Bosons with frustrated hopping on the sawtooth chain at filling 1

Each site of the infinite sawtooth chain (a base chain of A sites, with a tip B joined to both ends of each base bond) holds any number of bosons, n = b†b. An A site (1/2 of all) has 2 tip bonds and 2 base bonds, and a B site has 2 tip bonds.
H = Σ_tip K_ij + 2 Σ_base K_ij + Σ u_i, with K_ij = b_i†b_j + h.c. and u = 2n(n − 1).
Bound e, the lowest energy per site at mean density ⟨n⟩ = 1.

Bounds and percentage ranges are rounded outwards (lower ends down, upper ends up). Gaps and other percentages come from the printed numbers.

Anderson's bound writes H as a sum of overlapping cluster Hamiltonians h, each at least its lowest level. A chemical potential handles the density: replacing u by v = u + 1.8n shifts e by 1.8. Each h conserves N = Σ n, so small N can be diagonalized (levels at or near the minimum are rounded down, to certified floors). For the tail of large N, h is bounded by a sum of one-site floors, since ±K_ij ≤ n_i + n_j.
A tip bond, from A to B, has h = K₁₂ + (1/6)v₁ + ½v₂. On |0, 2⟩, |1, 1⟩, |2, 0⟩ it is [3.8, √2, 0; √2, 1.2, √2; 0, √2, 19/15]. For N = 0…3 the lowest levels are 0, −0.4441, −0.442, 0.04. For whole n the floor is (1/3)n² − (31/30)n ≥ 0.7n − 2.2 on A and n² − 1.1n ≥ 0.7n − 0.8 on B, so h ≥ 0.7N − 3, which is at least −0.2 from N = 4 on.
A base bond has h = 2K₁₂ + (1/3)(v₁ + v₂). On |0, 2⟩, |1, 1⟩, |2, 0⟩ it is [38/15, 2√2, 0; 2√2, 1.2, 2√2; 0, 2√2, 38/15]. For N = 0…4 the lowest levels are 0, −1.4, −2.189, −2.3408, −1.848. For whole n the floor is (2/3)n² − (31/15)n ≥ n − 52/15 on each end, so h ≥ N − 104/15, which is at least −1.9334 from N = 5 on.
So e ≥ −1.8 − 0.4441 + 1/2 × (−2.3408) ≥ −3.415.

For the star of bonds around an A site, let h be 0.72u + 0.39n at the centre, plus the mean of u + 1.04n + 2K over its 2 tip neighbours, plus the mean of 0.28u + 0.65n + 2K over its 2 base neighbours. For N = 0…8 the lowest levels are 0, −1.596, −2.637, −3.351, −3.804, −4.0243, −4.022, −3.804, −3.371, and none is below −2.726 from there to N = 11. For whole n the floor is 1.44n² − 5.05n ≥ 1.2n − 6.74 on the centre, n² − 1.48n ≥ 1.2n − 1.68 on each of 2 tips and 0.28n² − 0.955n ≥ 1.2n − 4.14 on each of 2 tips, so h ≥ 1.2N − 18.38, which is at least −3.98 from N = 12 on. The stars add up to H with u replaced by u + 1.04n, so e ≥ −1.04 + 1/2 × (−4.0243) ≥ −3.053.

Trial states bound e from above. The best Gutzwiller product of one-site states that was found has probabilities P(0), P(1), … ≈ 0.155, 0.474, 0.301, 0.064, 0.006, <0.001, … with |⟨b⟩| = 1.09 on A, and 0.298, 0.695, 0.007, <0.001, … with |⟨b⟩| = 0.55 on B; its phases are optimized over a 4-site cell. From its unrounded amplitudes, on-site energy 1.0738 and hopping −2.4387 give e ≤ −1.364. Products of clusters of 2 and 1 sites, holding 1/2 of the base bonds, give −1.397. Matrix-product states of bond dimension 2, 4, 8 and 12 give −1.498, −1.534, −1.538 and −1.539.

In the table, a cluster's bonds first have equal weights within a class, each with its share of its ends. Then each u, n and bond gets its own weight. The chemical potential is optimized for every entry. Sectors up to the listed N (lower for a row's smaller clusters) are certified one by one. A star's rim is the bonds among its tips. An asterisk means that the tail's floor is reached, so a higher N could do better. Gaps from the reweighted bounds to −1.539 are relative to T = 2.40, the size of the hopping energy in the matrix-product state.
clusters | sites | N ≤ | states in the largest sector | e ≥ (equal) | e ≥ (reweighted) | gap | seconds
bonds | 2, 2 | 24 | 25 | −3.413 | −3.327* | 75% | 0.5
pairs of adjacent bonds of one class | 3, 3, 3 | 10 | 66 | −3.218 | −3.165 | 68% | 1
triangles | 3 | 8 | 45 | −1.745 | −1.745 | 8.6% | 0.07
stars | 5, 3 | 13 | 2380 | −3.108 | −3.053 | 63% | 9
stars with their rims | 5, 3 | 13 | 2380 | −1.699* | −1.661* | 5.1% | 9

For the stars with their rims, leaving the weights of n, of u or of the bonds unoptimized gives −1.673, −1.681 or −1.679. With all weights free, also making equivalent sites agree on every P(n) up to n = 4 gives −1.648. Thus −1.648 ≤ e ≤ −1.539, and the Gutzwiller bound is too high by 7.2% to 12% of T.

With the hopping scaled by s, using reweighted stars with their rims:
s | e ≥ | Gutzwiller e ≤ | its largest |⟨b⟩|
1/4 | −0.182 | −0.041 | 0.67
1/2 | −0.595 | −0.377 | 0.89
3/4 | −1.093 | −0.812 | 0.98
5/4 | −2.649 (limited by the tail) | −2.025 | 1.17
3/2 | −3.714 (limited by the tail) | −2.777 | 1.25
2 | −6.056 (limited by the tail) | −4.524 | 1.38
As e is concave in s, the true hopping energy at s = 1 is at least (−3.714 + 1.539)/0.5 = −4.35 and at most (−1.539 + 0.595)/0.5 = −1.888.